The Hartree–Fock weight in maleimide, from energy moments

Maleimide, C₄H₃NO₂, is the planar ring NH–C(O)–CH–CH–C(O), numbered 1 to 5 in that order, with O6 on C2 and O7 on C5. The ring atoms lie on a circle in the yz plane, with z pointing from its centre to N1 and numbers increasing from +z towards +y, and outside bonds are radial. Its bonds, and their symmetric copies, are N1–C2 = 1.40, C2–C3 = 1.50, C3–C4 = 1.35, C2–O6 = 1.21, N–H = 1.01 and C–H = 1.09 Å. Ĥ is the Coulomb Hamiltonian of 8 π electrons (42 more are frozen) in 7 orbitals: π₁² π₂² π₃² π₄² of Hartree–Fock (RHF) in cc-pVDZ, and the 3 virtual π combinations closest to the STO-3G space. Its rounded integrals define a finite-basis problem, not the continuum one. Energies are in mEh, with totals counted from E(RHF) = −357.433 Eh. The Fock levels are π₁ −644 (30% on N1), π₂ −551 (31% each on O6 and O7), π₃ −433 (54% on N1), π₄ −422 (42% each on C3 and C4), π₅ 111 (21% each on C3 and C4), π₆ 313 (30% each on C2 and C5) and π₇ 340 (28% each on C3 and C4). Percentages are uncertified weights of orbitals on atoms and, below, of vectors in excitations i → a of the RHF determinant (only the largest are listed).

ψ is the lowest of 254 ¹A₁ states (in C₂v), with energy E₀. Bound w = |⟨Φ|ψ⟩|², for the RHF determinant Φ, from its Lanczos coefficients a_k (diagonal) and b_k, which encode its energy moments, and a sharp floor under the second level. Bounds are rounded outwards. Widths are taken from the printed bounds; other table entries, intermediate steps and diagnostics use unrounded values.

As exceptions, (V/D)², the share of the variance and the share of the slack come from the printed numbers.

The second ¹A₁ level (33% π₂ → π₅), rounded down, is β = 297. A verified Cholesky factorization of Ĥ − β plus a rank-one term proves that only ψ lies below it (this step needs the whole matrix, and is not timed below). So w is Φ's whole weight below 297. These are the heaviest excitations in ψ, each with the norm V and mean energy D of its part of ĤΦ, and the first-order weight (V/D)² (all uncertified):
excitation | coupling V | energy D | (V/D)² | weight in ψ
π₄² → π₅² | 66 | 620 | 0.011 | 0.013
π₄² → π₅ π₇ | 73 | 904 | 0.0065 | 0.011
π₂ π₃ → π₅ π₆ | 71 | 1113 | 0.0041 | 0.0071
π₁ π₂ → π₅ π₆ | 79 | 1276 | 0.0038 | 0.0057
π₄² → π₇² | 68 | 993 | 0.0047 | 0.0046

Their V² make up 39% of the variance, b₁² = 256.67². With a₁ = 0, Cantelli's inequality gives w ≥ 297²/(297² + 256.67²) ≈ 0.572. Next, a₂ = 933.64, so the Ritz values are 466.82 ∓ √(466.82² + 256.67²) = −65.91 and 999.55. As E₀ is below the first, averaging (Ĥ − 999.55)² in Φ gives w ≤ (256.67² + 999.55²)/1065.46² ≈ 0.939 (Gauss). For the other side, the pivots of the Lanczos matrix minus β start from d₁ = −297, with d₂ = 933.64 − 297 + 256.67²/297 = 858.5. Closing the chain with a* = β + b₂²/d₂ = 297 + 409.02²/858.5 = 491.9 makes β an eigenvalue, with the levels −89.6, 297 and 1218.1 (Gauss–Radau) and the lowest eigenvector (1, −0.3490, 0.2455). No spectrum with these moments has less weight below β (Chebyshev–Markov–Stieltjes), so w ≥ 1/(1 + 0.3490² + 0.2455²) ≈ 0.845.

Repeating this for 8 steps (0.4 ms to find a_k and b_k), the lowest levels also enclose E₀ (Lehmann, Ritz). The last column uses the uncertified w = 0.91051:
k | a_k | b_k | d_k | a* | E₀ ≥ | E₀ ≤ | w ≥ | w ≤ | width/(1 − w)
1 | 0 | 257 | −297 | 75 | −221.9 | 0 | 0.572 | 1 | 4.8
2 | 934 | 409 | 858 | 492 | −89.6 | −65.9 | 0.845 | 0.939 | 1.1
3 | 1521 | 666 | 1029 | 729 | −77.4 | −73.0 | 0.897 | 0.921 | 0.27
4 | 1583 | 786 | 855 | 1021 | −75.9 | −74.6 | 0.9063 | 0.9142 | 0.088
5 | 2029 | 802 | 1008 | 935 | −75.40 | −75.11 | 0.9093 | 0.9117 | 0.027
6 | 2009 | 902 | 1074 | 1055 | −75.291 | −75.214 | 0.91017 | 0.91092 | 0.0084
7 | 2238 | 1109 | 1183 | 1337 | −75.266 | −75.241 | 0.91041 | 0.91069 | 0.0031
8 | 2272 | 966 | 935 | 1296 | −75.2597 | −75.2523 | 0.910487 | 0.910579 | 0.0010

At k = 3, 56% of the slack is in the lower bound, whose spectrum puts 0.045 at 297. The true second level has 0.0036, and the heaviest excited levels have 0.0074 at 407 (34% π₃ → π₆), 0.011 at 914 (14% π₁ π₂ → π₅ π₆) and 0.0079 at 935 (30% π₁ π₄ → π₅ π₇), uncertified. Lowering β to 111 or −1 would leave w ≥ 0.850 or 0.636. Knowing E₀ = −75.26 would give Eckart's w ≥ 297/372.26 ≈ 0.797, and Gordon's w ≤ 1/(1 + (75.26/256.67)²) ≈ 0.921, and then [0.899, 0.914] at k = 2, [0.9084, 0.9112] at k = 3 and [0.90997, 0.91068] at k = 4.